⁶²Ga in the p3/2–f5/2–p1/2–g9/2 shell model with a surface delta force, spin 4

⁶²Ga is modelled as three protons and three neutrons outside an inert ⁵⁶Ni core, in the finite basis of the orbits 1p3/2, 0f5/2, 1p1/2 and 0g9/2 at ε = 0, 0.8, 1.1 and 3.5 MeV. They interact only through the surface delta force −4πA δ(Ω₁₂), with all radial integrals set to 1 and A = 0.6 MeV for pairs of isospin 0 and 0.4 MeV for isospin 1. Bound E, the lowest of the 20,637 levels with spin I = 4 and either parity.

Bounds are rounded outwards (lower ones down, upper ones up). Gaps come from the printed numbers.

Some diagonal elements of the interaction V, in MeV:
p3/2–p3/2, J = 0…3: −0.80, −0.72, −0.16, −0.72
p3/2–f5/2, J = 1…4: −2.16, −0.86, −0.45, −0.86 (T = 0) and 0, −0.14, 0, −0.46 (T = 1)
f5/2–f5/2, J = 0…5: −1.20, −0.98, −0.27, −0.55, −0.11, −0.86
Between J = 0 pairs in p3/2, f5/2, p1/2, g9/2, V ≈ [−0.80, −0.98, −0.57, −1.26; −0.98, −1.20, −0.69, −1.55; −0.57, −0.69, −0.40, −0.89; −1.26, −1.55, −0.89, −2.00].

Average over all determinants of protons (p3/2)³, neutrons (p3/2)³. Pair counts times means of the unrounded V, isospin 0 then 1, are 5.625·(−0.720) + 9.375·(−0.267) for p3/2–p3/2. With Σε = 0, this centroid, taken without regard to spin, is −6.55.

H is the sum over 15 pairs of V + (ε₁ + ε₂)/5, whose lowest eigenvalues, with their (J, T), are at least −4.227 (1⁺, 0), −3.716 (0⁺, 1), −2.216 (1⁺, 0) and −1.998 (2⁻, 0). So E ≥ 15·(−4.227) ≥ −63.41. By Yang's bound one pair state holds at most 6·40/(2·44) = 30/11 pairs, so filling the multiplets gives E ≥ (90/11)·(−4.227) + (75/11)·(−3.716) ≥ −59.93.

Minimizing ⟨H⟩ over two-body density matrices that obey necessary conditions gives a lower bound. Coupled to good angular momentum, the matrix has 133 entries, with ⟨I²⟩ = 20 (which fixes the spin only on average). D, Q and G require ⟨O†O⟩ ≥ 0 for O = aa, a†a† and a†a, and T1 and T2 require ⟨O†O + OO†⟩ ≥ 0 for a†a†a† and a†a†a, in blocks labelled by the rank, parity and isospin of O. Where a row's optimum clearly violates a block not yet imposed, one is named.
conditions | blocks, largest size | E ≥ | gap | violated eigenvalue | time
D | 26, 6 | −49.86 | 605% | G(0⁺, 1): −0.84 | 50 ms
DQ | 52, 6 | −49.86 | 605% | G(0⁺, 1): −0.84 | 0.1 s
DG | 58, 9 | −21.73 | 147% | T2(5/2⁻, 1/2): −0.089 | 0.2 s
DQG | 84, 9 | −21.73 | 147% | T2(5/2⁻, 1/2): −0.089 | 0.2 s
+T1 | 130, 34 | −21.73 | 147% | T2(5/2⁻, 1/2): −0.089 | 0.9 s
+T2 | 181, 102 | −18.54 | 95% | – | 9 s
From above, diagonalization in the better parity sector (67,896 states, 15 s) gives −12.69. So −18.54 ≤ E ≤ −12.69 MeV, with the lower bound from the +T2 row, whose own certificate isn't printed. Gaps to that upper bound are shares of 6.14 MeV, the trial state's gain below the centroid.

In the trial state, the DQG certificate's squares make up its gap of 9.04 MeV (G 77%, D 23%). Of its 32 G blocks, these matter most. Listed, from unrounded values, are the lowest eigenvalue at the DQ optimum, the MeV lost if the block is dropped, its squares' value in the trial state, and the main transitions in its leading square.
block | eigenvalue | loss | value | transitions
(0⁺, 1) | −0.84 | 4.6 | 0.03 | 64% g9/2→g9/2, 19% f5/2→f5/2, 10% p3/2→p3/2
(1⁺, 0) | −0.69 | 2.8 | 1.83 | 57% g9/2→g9/2, 36% f5/2→f5/2
(1⁺, 1) | −0.56 | 1.4 | 2.00 | 27% g9/2→g9/2, 20% f5/2→p3/2, 18% f5/2→f5/2
(3⁺, 0) | −0.66 | 0.97 | 1.12 | 93% g9/2→g9/2, 5% f5/2→f5/2
(2⁺, 1) | −0.77 | 0.24 | 0.65 | 21% f5/2→f5/2, 20% f5/2→p1/2, 12% p3/2→p3/2
(3⁻, 0) | −0.09 | 0.23 | 0.31 | 65% g9/2→p3/2, 19% p3/2→g9/2, 13% g9/2→f5/2
(2⁺, 0) | −0.72 | 0.20 | 0.56 | 51% f5/2→p1/2, 37% p1/2→f5/2
(4⁻, 0) | −0.10 | 0.074 | 0.12 | 85% g9/2→p3/2, 10% p3/2→g9/2

The orbits' occupations (uncertified), and the number of pairs in the fullest J = 0 isotriplet:
optimum | p3/2 | f5/2 | p1/2 | g9/2 | pairs
DQ | 1.66 | 1.90 | 0.91 | 1.53 | <0.001
DQG | 1.81 | 2.21 | 0.97 | 1.01 | 1.45
+T1 | 1.81 | 2.21 | 0.97 | 1.01 | 1.45
+T2 | 2.24 | 2.00 | 0.82 | 0.94 | 1.41
diagonalization | 2.39 | 2.53 | 0.75 | 0.32 | 0.75

The lowest level of each of these spins, with the same H, has these two lower bounds and upper bound:
I | DQG | +T2 | E ≤
0 | −22.40 | −18.38 | −14.78
1 | −22.35 | −19.10 | −15.44
2 | −22.21 | −18.99 | −14.20
3 | −22.01 | −18.80 | −14.23
4 | −21.73 | −18.54 | −12.69
5 | −21.37 | −18.18 | −12.89
6 | −20.92 | −17.72 | −11.76
These figures can't order I = 0, 2, 3, 4, 5 or 6 against I = 1.